Two-electron density-matrix bounds for silacyclopropenylidene (C₂H₂Si), (12e, 12o)

The model geometry is planar C2v, with these bond lengths in Å: C1–C2 1.35; each Si–C 1.83; C1–H1, C2–H2 1.09. Angle: H1–C1–C2 136°. H is the Coulomb Hamiltonian of 12 electrons in the 12 natural orbitals of a ¹A₁ CASSCF/cc-pVDZ solution, with 8 inner orbitals (5 a₁, 1 b₁, 2 b₂) kept full. This finite model is defined by its integrals in double precision, and its lower bounds say nothing about the continuum.

Orbitals (C2v labels; main atomic weights):
1 (a₁): σ(Si–C, C–H); C 2p 60%, H 1s 25%
2 (b₂): σ(C–H); H 1s 43%, C 2p 32%
3 (a₁): σ(Si–C, C–H); C 2p 33%, Si 3s 27%, C 2s 18%
4 (b₂): mixed; C 2p 42%, Si 3p 39%
5 (a₁): on Si; Si 3s 45%, Si 3p 40%
6 (b₁): π(C–C, Si–C); C 2p 84%, Si 3p 15%
7 (b₁): π*(Si–C); Si 3p 81%, C 2p 13%
8 (a₂): π*(C1–C2); C 2p 99%
9 (b₂): σ*(Si–C); Si 3p 57%, C 2p 29%
10 (a₁): σ*(Si–C, C–H); C 2s 31%, Si 3p 25%, H 1s 20%
11 (b₂): σ*(C–H); H 1s 53%, C 2p 34%
12 (a₁): σ*(Si–C, C–H); H 1s 37%, C 2p 27%, Si 3p 20%

The determinant Φ with occupations |222222000000⟩ lies at −365.7467 hartree. E is H's lowest singlet eigenvalue, in millihartree (mEh) from there, and −E will be called the correlation energy. How closely does each positivity condition bound E, and what does it forbid?

Energy bounds are rounded outwards (lower ones down, upper ones up). The gaps and percentages that follow come from the printed numbers, and are rounded down where marked ≥.

⟨H⟩ is linear in the one- and two-electron density matrices (the moments), so its minimum under conditions that every state obeys is a lower bound, here certified in interval arithmetic. The minimizing moments are called the optimum. With annihilators a, occupations n = a†a and their total N, ⟨B†B⟩ ≥ 0 for any linear combination B of monomials aa (D), a†a† (Q) or a†a (G). For aaa (T1) or a†aa (T2), the three-electron terms cancel in ⟨B†B + BB†⟩ ≥ 0. The moments are spin-invariant, and obey the sum rules ⟨X(N − 12)⟩ = ⟨XS_z⟩ = 0 for X = 1 or a†a. So the 12 electrons form 21 singlet and 45 triplet pairs, as do the 12 holes. The 1,515 distinct moments fill blocks of these sizes.
operators | A₁ | A₂ | B₁ | B₂
D, Q, spin 0 | 29 | 13 | 14 | 22
D, Q, spin 1 | 17 | 13 | 14 | 22
G, spin 0 | 46 | 26 | 28 | 44
G, spin 1 | 46 | 26 | 28 | 44
T1, spin 1/2 | 161 | 125 | 126 | 160
T1, spin 3/2 | 53 | 57 | 52 | 58
T2, spin 1/2 | 488 | 376 | 380 | 484
T2, spin 3/2 | 214 | 182 | 178 | 218

H couples Φ by V = 71 mEh to a function with occupations |222202200000⟩ that lies Δ = 466 above it, so those two alone reach about Δ/2 − √(V² + Δ²/4) = −11. Full CI (57,152 ¹A₁ functions) gives a state Ψ with the leading weights |222222000000⟩ 0.894, |222202200000⟩ 0.017, |222220020000⟩ 0.016, |222022002000⟩ 0.0059, |222211011000⟩ 0.0049, |222121101000⟩ 0.0044 and occupations 1.980, 1.979, 1.978, 1.961, 1.940, 1.938, 0.057, 0.057, 0.045, 0.026, 0.019, 0.019. Ψ proves E ≤ −135.404 and is numerically exact, so a lower bound's gap to that is its own slack. Among cheaper upper bounds, CISD (200 functions) gives −123.6, CISDT (1,535 functions) gives −125.7 and CISDTQ (7,202 functions) gives −134.88.

In the ladder, Pauli caps each spin orbital at one electron. An eigenvalue is the least value of a condition's mean square over B with coefficients of norm 1, and the last column has those below −10⁻⁵ of the next two conditions, at each optimum.
conditions | E ≥ | gap | gap over −E | seconds | eigenvalues
D | −9359 | 9223.596 | 6812% | 1.1 | Q −4.9, G −30
D+Pauli | −6171 | 6035.596 | 4457% | 1.1 | Q −1.0, G −9.1
DQ | −2960 | 2824.596 | 2086% | 1.1 | G −5.0, T1 −0.50
DG | −185.3 | 49.896 | 37% | 1.4 | Q −0.051, T1 −0.049
DQG | −175.0 | 39.596 | 29% | 1.6 | T1 −0.024, T2 −0.037
DQG+T1 | −149.34 | 13.936 | 10% | 4.6 | T2 −0.0081
DQG+T2 | −136.702 | 1.298 | 0.96% | 44 | –
DQG+T1+T2 | −136.702 | 1.298 | 0.96% | 72 | –

D alone lets orbital 2 [σ(C–H)] hold 4.52 electrons, and Pauli closes 35% of the D gap.

The D+Pauli optimum violates Q, for example on orbitals 2 [σ(C–H)] and 5 [on Si]. For B = a†₂↑a†₅↓, B†B = (1−n₂↑)(1−n₅↓) = 1 − n₂↑ − n₅↓ + n₂↑n₅↓ has the mean 0.001 in Ψ, but −0.834 in that optimum. In all, Q closes 53% of the D+Pauli gap. Imposing this inequality alone gives E ≥ −6158, or 0.4% of the gain from Q. All of Q on these 2 orbitals gives E ≥ −6101, or 2.2% of that gain.

The DQ optimum violates G, for example on orbitals 7 [π*(Si–C)] and 8 [π*(C1–C2)]. For B = a†₇↑a₈↑, B†B = (1−n₇↑)n₈↑ = n₈↑ − n₇↑n₈↑ has the mean 0.028 in Ψ, but −1.730 in that optimum. In all, G closes 99% of the DQ gap. Imposing this inequality alone gives E ≥ −2932, or 1.0% of the gain from G. All of G on these 2 orbitals gives E ≥ −2922, or 1.4% of that gain.

The DG optimum violates Q, for example on orbitals 4 [mixed], 6 [π(C–C, Si–C)] and 8 [π*(C1–C2)]. Take B₁ = a†₈↑a†₈↓, B₂ = a†₆↑a†₆↓ and B₃ = a†₄↑a†₄↓.
rounded mean of | Ψ | DG
B₁†B₁ = (1−n₈↑)(1−n₈↓) = 1 − n₈↑ − n₈↓ + n₈↑n₈↓ | 0.963 | 0.953
B₂†B₂ = (1−n₆↑)(1−n₆↓) = 1 − n₆↑ − n₆↓ + n₆↑n₆↓ | 0.019 | 0.024
B₃†B₃ = (1−n₄↑)(1−n₄↓) = 1 − n₄↑ − n₄↓ + n₄↑n₄↓ | 0.009 | 0.015
B₁†B₂ = a₈↓a₈↑a†₆↑a†₆↓ = a†₆↑a†₆↓a₈↓a₈↑ | −0.129 | −0.145
B₁†B₃ = a₈↓a₈↑a†₄↑a†₄↓ = a†₄↑a†₄↓a₈↓a₈↑ | −0.025 | −0.065
B₂†B₃ = a₆↓a₆↑a†₄↑a†₄↓ = a†₄↑a†₄↓a₆↓a₆↑ | 0.004 | −0.005
For B = B₁ + 4B₂ + 3B₃, the last column gives ⟨B†B⟩ = 0.953 + 16×0.024 + 9×0.015 − 8×0.145 − 6×0.065 − 24×0.005 = −0.198, against 0.262 in Ψ. In all, Q closes 21% of the DG gap. Imposing this 3×3 block alone gains next to nothing. All of Q on these 3 orbitals gains next to nothing.

The DQG optimum violates T1, for example on orbitals 6 [π(C–C, Si–C)], 7 [π*(Si–C)] and 8 [π*(C1–C2)]. For B = a₈↑a₇↑a₆↑ (braces are anticommutators), {B†, B} = n₆↑n₇↑n₈↑ + (1−n₆↑)(1−n₇↑)(1−n₈↑) = 1 − n₆↑ − n₇↑ − n₈↑ + n₆↑n₇↑ + n₆↑n₈↑ + n₇↑n₈↑ has the mean 0.002 in Ψ, but −0.005 in that optimum. In all, T1 closes 65% of the DQG gap. Imposing this inequality alone gives E ≥ −174.7, or 1.2% of the gain from T1. All of T1 on these 3 orbitals gives E ≥ −174.3, or 2.7% of that gain.

The DQG optimum violates T2, for example on orbitals 6 [π(C–C, Si–C)], 8 [π*(C1–C2)] and 9 [σ*(Si–C)]. Take B₁ = a†₉↓a₈↑a₆↓ and B₂ = a†₉↑a₈↑a₆↑.
rounded mean of | Ψ | DQG
{B₁†, B₁} = n₆↓n₈↑(1−n₉↓) + (1−n₆↓)(1−n₈↑)n₉↓ = n₉↓ + n₆↓n₈↑ − n₆↓n₉↓ − n₈↑n₉↓ | 0.009 | 0.002
{B₂†, B₂} = n₆↑n₈↑(1−n₉↑) + (1−n₆↑)(1−n₈↑)n₉↑ | 0.005 | 0.000
{B₁†, B₂} = −[n₈↑ + (1−n₈↑)]a†₆↓a†₉↑a₉↓a₆↑ = −a†₆↓a†₉↑a₉↓a₆↑ | −0.002 | −0.007
In the last column B₂ has a mean square of about zero, which by Cauchy–Schwarz leaves no room for such a cross term. For B = B₁ + B₂, ⟨B†B + BB†⟩ = 0.002 + 0.000 − 2×0.007 = −0.012, against 0.010 in Ψ. In all, T2 closes 97% of the DQG gap. Imposing this 2×2 block alone gives E ≥ −174.8, or 0.5% of the gain from T2. All of T2 on these 3 orbitals gives E ≥ −174.7, or 0.8% of that gain.

T2 closes 91% of the DQG+T1 gap. Its eigenvalue −0.0081 at that optimum belongs to B = 0.40 n₆↑a₈↑ − 0.37 n₈↓a₈↑ + 0.28 n₆↓a₈↑ + 0.20 a†₇↑a₈↑a₆↑ − 0.19 a†₅↑a₉↑a₆↑ + …

The optima's moments, here and above, are uncertified. In this selection, n with no arrow counts both spins, and S is an orbital's spin.
rounded mean of | Ψ | DQG+T1+T2 | DQG+T1 | DQG | DQ
n₁ | 1.980 | 1.980 | 1.977 | 1.975 | 1.000
n₂ | 1.979 | 1.979 | 1.976 | 1.972 | 1.000
n₃ | 1.978 | 1.978 | 1.975 | 1.967 | 1.000
n₄ | 1.961 | 1.959 | 1.946 | 1.941 | 1.000
n₅ | 1.940 | 1.938 | 1.928 | 1.918 | 1.000
n₆ | 1.938 | 1.936 | 1.936 | 1.923 | 1.000
n₇ | 0.057 | 0.059 | 0.068 | 0.082 | 1.000
n₈ | 0.057 | 0.059 | 0.071 | 0.077 | 1.000
n₉ | 0.045 | 0.047 | 0.053 | 0.060 | 1.000
n₁₀ | 0.026 | 0.027 | 0.030 | 0.034 | 1.000
n₁₁ | 0.019 | 0.020 | 0.021 | 0.025 | 1.000
n₁₂ | 0.019 | 0.019 | 0.021 | 0.026 | 1.000
a†₇↑a†₇↓a₅↓a₅↑ | −0.133 | −0.134 | −0.138 | −0.146 | −0.003
a†₈↑a†₈↓a₆↓a₆↑ | −0.129 | −0.130 | −0.136 | −0.136 | 0.001
a†₉↑a†₉↓a₄↓a₄↑ | −0.079 | −0.080 | −0.091 | −0.103 | 0.068
S₆·S₈ | −0.009 | −0.008 | −0.008 | −0.010 | 0.061
S₄·S₉ | −0.006 | −0.006 | −0.006 | −0.008 | −0.113

So −136.702 ≤ E ≤ −135.404. CISD provably holds at least 123.6/175.0 ≥ 70.6% of the correlation energy by DQG, and 123.6/136.702 ≥ 90.4% by DQG+T1+T2.